Completing the square for HeH₃⁴⁺ as a trigonal pyramid

Nuclei 1–3 (charge 1) are at height z = 0, 1.8 from the z axis, at azimuths 0°, 120° and 240°; nucleus 4 (charge 2) is at (0,0,1.8). They are held fixed. An electron in ℝ³, at distances r₁, …, r₄ from them, has H = −½Δ − 1/r₁ − 1/r₂ − 1/r₃ − 2/r₄ in atomic units. We bound its ground energy E from below by an inequality that holds point by point.

Bounds are rounded outwards (lower ones down, upper ones up). Gaps, and the percentages of them closed, come from the printed numbers.

For any real vector field F, ‖∇ψ + Fψ‖² ≥ 0 shows that E is at least the infimum of W = V + ½div F − ½|F|², V being H's potential. With unit vectors uᵢ pointing away from the nuclei, div uᵢ = 2/rᵢ. So F = u₁ + u₂ + u₃ + 2u₄ cancels V exactly, but reaches |F| = 5 far away and proves only E ≥ −12.5.

The point group C₃v makes the sites within {1–3} equivalent. The distances are
site | to 1 | to 2 | to 3 | to 4
1 | 0 | 3.12 | 3.12 | 2.55
4 | 2.55 | 2.55 | 2.55 | 0

Keep those cusps but let F = Σ fᵢuᵢ weaken with tᵢ = rᵢ/(rᵢ + 2.5). Then V + ½div F = Σ [(fᵢ − Zᵢ)/rᵢ + ½uᵢ·∇fᵢ], Zᵢ being the charges. Tuning the coefficients, and then searching among round ones nearby, gives
f₁ = 1 − 1.9t₁ − 1.9t₁² + 0.9t₁(t₂+t₃) + 0.8t₁t₄,
f₄ = 2 − 2.7t₄ − 3.2t₄² + 2.3t₄(t₁+t₂+t₃),
and the others by symmetry. Far away every t is 1, so Σ fᵢ = 3×(−0.2) + 3 = 2.4 and W = −2.88. At some nearer points, in floating point, with W from the two rounded columns before it:
point | all tᵢ | all fᵢ | V + ½div F | ½F² | W
centroid | 0.43 0.43 0.43 0.35 | 0.29 0.29 0.29 1.69 | −2.154 | 1.092 | −3.246
midway 1–4 | 0.34 0.50 0.50 0.34 | 0.54 0.08 0.08 1.77 | −1.944 | 0.810 | −2.754
midway 1–2 | 0.38 0.38 0.52 0.45 | 0.44 0.44 0.05 1.48 | −1.973 | 1.126 | −3.099
2.5 beyond 1, seen from the centroid | 0.50 0.68 0.68 0.66 | 0.45 −0.10 −0.10 1.66 | −0.721 | 1.851 | −2.572
2.5 beyond 4, seen from the centroid | 0.65 0.65 0.65 0.50 | −0.02 −0.02 −0.02 2.10 | −0.677 | 2.089 | −2.766
At a nucleus W stays finite, but can depend on the direction of approach: −2.64 ± 0.66 at 1 and −3.09 ± 0.10 at 4. The lowest value that a search finds is −3.337, at the distances 3.1, 2.5, 2.5, 0.63 from the nuclei. Points prove nothing between them, so interval arithmetic covers space, up to symmetry, with about 20000 boxes, and proves W ≥ −3.34 in all of them and beyond. Hence E ≥ −3.34.

W is concave in the coefficients, so tuning them is a convex problem. The proved floors below come from unrounded coefficients, tuned with a penalty on their size and a margin far away to spare boxes; the last column is the optimum without those, on sample points and uncertified. If ten million boxes give no proof, the penalty is raised, and the table counts only the last try. Gaps are measured from the top of −3.203 ≤ E ≤ −3.184, which 17 Sturmian shells give in 1.0 s.
terms in fᵢ | coefficients | E ≥ | gap/(−E) | boxes | time | optimum
tᵢ | 2 | −4.52 | 42% | 2000 | 0.2 s | −4.51
up to tᵢ² | 4 | −4.29 | 35% | 3000 | 0.3 s | −4.24
up to tᵢ⁴ | 8 | −3.38 | 6.2% | 10000 | 0.3 s | −3.37
up to tᵢ², tᵢtⱼ | 7 | −3.34 | 4.9% | 20000 | 0.4 s | −3.33
up to tᵢ³, tᵢtⱼ | 9 | −3.291 | 3.4% | 20000 | 1.0 s | −3.289
up to tᵢ⁴, tᵢtⱼ, tᵢ²tⱼ, tᵢtⱼ² | 17 | −3.209 | 0.79% | 600000 | 2.0 s | −3.208

From the optimum −4.24, two more powers of tᵢ close 82% of the gap, and the products tᵢtⱼ instead close 86%. Leaving out one product and its symmetric partners lowers the optimum −3.33 to −3.71 for t₁t₄ (2.55 apart) and −3.37 for t₁t₂ (3.12 apart).